A donor in a prolate valley and a magnetic field

The masses along x, y and z are 1, 1 and 20. In effective atomic units H = ½(p_x + A_x)² + ½(p_y + A_y)² + 0.025p_z² − 1/r, with A = 1.5(−y, x, 0) for a field B = 3. Enclose E, the lowest level with L_z = m = −1 and even parity under z → −z, in the 3D continuum.

Bounds are rounded outwards (lower ones down, upper ones up). Gaps and percentages come from the printed numbers.

Without the attraction the spectrum starts at E₀ = 1.5, the lowest Landau level.

Lowering every inverse mass to 0.05 and dropping the harmonic term leaves a Coulomb level with n = 2, so E ≥ −1/(2·0.05·2²) − 1.5 ≥ −4.0000. The kinetic energy contains 0.025(p_x² + p_y² + p_z²) and 0.475(p_x² + p_y²). Each can take part of the charge, as a Coulomb problem in 3 and 2 dimensions with n ≥ 2 and 3/2. Shares in the ratio 0.2 : 2.1375 give E ≥ −1/4.675 − 1.5 ≥ −1.7140. From above, the trial function r e^(−λr) with nℓ = 2p has ⟨H⟩ = 0.405λ² − 0.5λ − 1.5 + 6.75/λ², and λ = 2.2 gives E ≤ 0.7549.

To prove E ≥ ε, show that H − ε has no negative eigenvalue. For a share t of the kinetic energy, write H − ε = [t(p² + λ²)/2 − 1/r] + W. The bracket is diagonal in the Sturmians, which are Coulomb functions with the common exponent λ and ⟨1/r⟩ = 1. Its entries are tλn − 1, with n = radial nodes + ℓ + 1, so only the first few are negative. W is a sum of squares ‖Xψ‖². Projecting each Xψ on a few Sturmians can only lower it, and leaves a finite matrix (Bazley–Fox).

Take t = 0.05, λ = 6.3 and ε = 0.3577, so that W = 0.475|p_x − ip_y − 1.5i(x − iy)|² + 0.05625(x² + y²) + 0.00005 in this sector, where |X|² means X†X. Drop the last term, which is positive. Let c₁ to c₈ be ψ's coefficients on (nℓ) = 2p, 3p, 4p, 4f, 5p, 5f, 6p, 6f. The bracket is nonnegative on all others, and on these it gives
  −0.37c₁² − 0.055c₂² + 0.26c₃² + 0.26c₄² + 0.575c₅² + 0.575c₆² + 0.89c₇² + 0.89c₈².
Projected on n ≤ 4, the term in |p_x − ip_y − 1.5i(x − iy)|² adds
  3.707(c₁ + 0.5626c₂ − 0.3373c₃ + 0.4671c₄ − 0.2640c₅ + 0.1837c₆ + 0.02063c₇ − 0.01351c₈)²
  + 2.805(c₂ + 0.3793c₃ − 0.09648c₄ − 0.7890c₅ + 0.5584c₆ + 0.05563c₇ − 0.03642c₈)².
The term in x² + y² adds
  0.002699(c₁ − (3/2)c₂ + (3√10/10)c₃ − (2√15/15)c₄ − (√5/10)c₅ + (√30/30)c₆)²
  + 0.004724(c₂ − (3√10/5)c₃ + (8√15/105)c₄ + (3√5/5)c₅ − 0.5738c₆ − (2√35/35)c₇ + (2√15/35)c₈)²
  + 0.002475(c₃ − (25√2/22)c₅ + (2√14/11)c₇)²
  + 0.002828(c₄ − (29√2/44)c₆ + (3/11)c₈)²
  + 3.579e-4(c₅ − (2√7/7)c₇)²
  + 0.001657(c₆ − (√2/3)c₈)².
The sum has the diagonal 3.34, 3.93, 1.11, 1.10, 2.59, 1.58, 0.902, 0.895. Eliminating c₈ down to c₁ gives the pivots 0.895, 0.902, 1.56, 1.32, 1.08, 0.479, 0.587, 0.042. With no negative pivots, E ≥ 0.3577.

Now every square is projected on n ≤ N + 1 and ℓ ≤ max ℓ + 1. The upper bound is Rayleigh–Ritz's on n ≤ N, with its own λ, and both are checked in interval arithmetic.
N | max ℓ | functions | λ | t | lower | upper | gap/binding | seconds, given λ
2 | 1 | 1 | 6 | 0.05 | 0.23 | 0.76 | 0.53 | 0.1
3 | 2 | 2 | 5.5 | 0.049 | 0.39 | 0.598 | 0.21 | 0.1
4 | 3 | 4 | 5.5 | 0.049 | 0.493 | 0.546 | 0.053 | 0.1
6 | 5 | 9 | 5.5 | 0.049 | 0.5049 | 0.5115 | 0.0066 | 0.1
8 | 7 | 16 | 5.5 | 0.049 | 0.50585 | 0.5073 | 0.0015 | 0.1
11 | 10 | 30 | 8 | 0.028 | 0.506054 | 0.50622 | 1.7e-4 | 0.1
15 | 14 | 56 | 10 | 0.018 | 0.5060810 | 0.5060890 | 8.0e-6 | 0.1
21 | 18 | 108 | 12 | 0.013 | 0.50608269 | 0.50608308 | 3.9e-7 | 0.2
The binding energy obeys 0.99391692 ≤ E₀ − E ≤ 0.99391731, and relative gaps use its lower end. The earlier lower bounds fall short of the best upper one by 453% (heaviest mass), 223% (split charge) and 15% (the worked projection).

At N = 11 and ε = 0.506054, W = 0.486|p_x − ip_y − 1.5i(x − iy)|² + 0.0315(x² + y²) + 0.011p_z² + 0.013946. Without the term in |p_x − ip_y − 1.5i(x − iy)|², the bound is −2.6; without x² + y², the bound is 0.469; without p_z², the bound is 0.472.

Keeping only the lowest angular momenta, at N = 11 and the same λ, with t searched afresh:
max ℓ | its weight in ψ at N = 21 (uncertified) | lower | upper
1 | 0.9063 | 0.34 | 0.553
3 | 0.0834 | 0.4985 | 0.518
5 | 0.0090 | 0.50525 | 0.5089
7 | 0.0011 | 0.50595 | 0.50670

The best Ritz function's moments (uncertified), with the first trial's in brackets, are ⟨1/r⟩ ≈ 1.11 (1.10), ⟨x² + y²⟩ ≈ 1.14 (1.24), ⟨z²⟩ ≈ 0.101 (0.310), ⟨p_x² + p_y²⟩ ≈ 3.54 (3.87) and ⟨p_z²⟩ ≈ 2.54 (0.968).

Other levels, bounded the same way:
sector | level | lower | upper | level − E ≥ | ≤
m = 0, even in z | 1 | −0.50706 | −0.50704 | −1.01315 | −1.01312
m = 0, odd in z | 1 | 0.31472 | 0.31474 | −0.19137 | −0.19134
m = −1, odd in z | 1 | 0.74972 | 0.74973 | 0.24363 | 0.24365

The sector's lowest level of H + gp_z² is concave in g, and its slope is the mean ⟨p_z²⟩. So the chords between lower bounds at ±g and E ≤ 0.50608308 enclose that mean.
g | lower at g | lower at −g | mean ≥ | ≤
0.007 | 0.52237083 | 0.48632620 | 2.32 | 2.83
0.0008 | 0.50809058 | 0.50403074 | 2.509 | 2.566
0.00008 | 0.50628542 | 0.50587951 | 2.529 | 2.545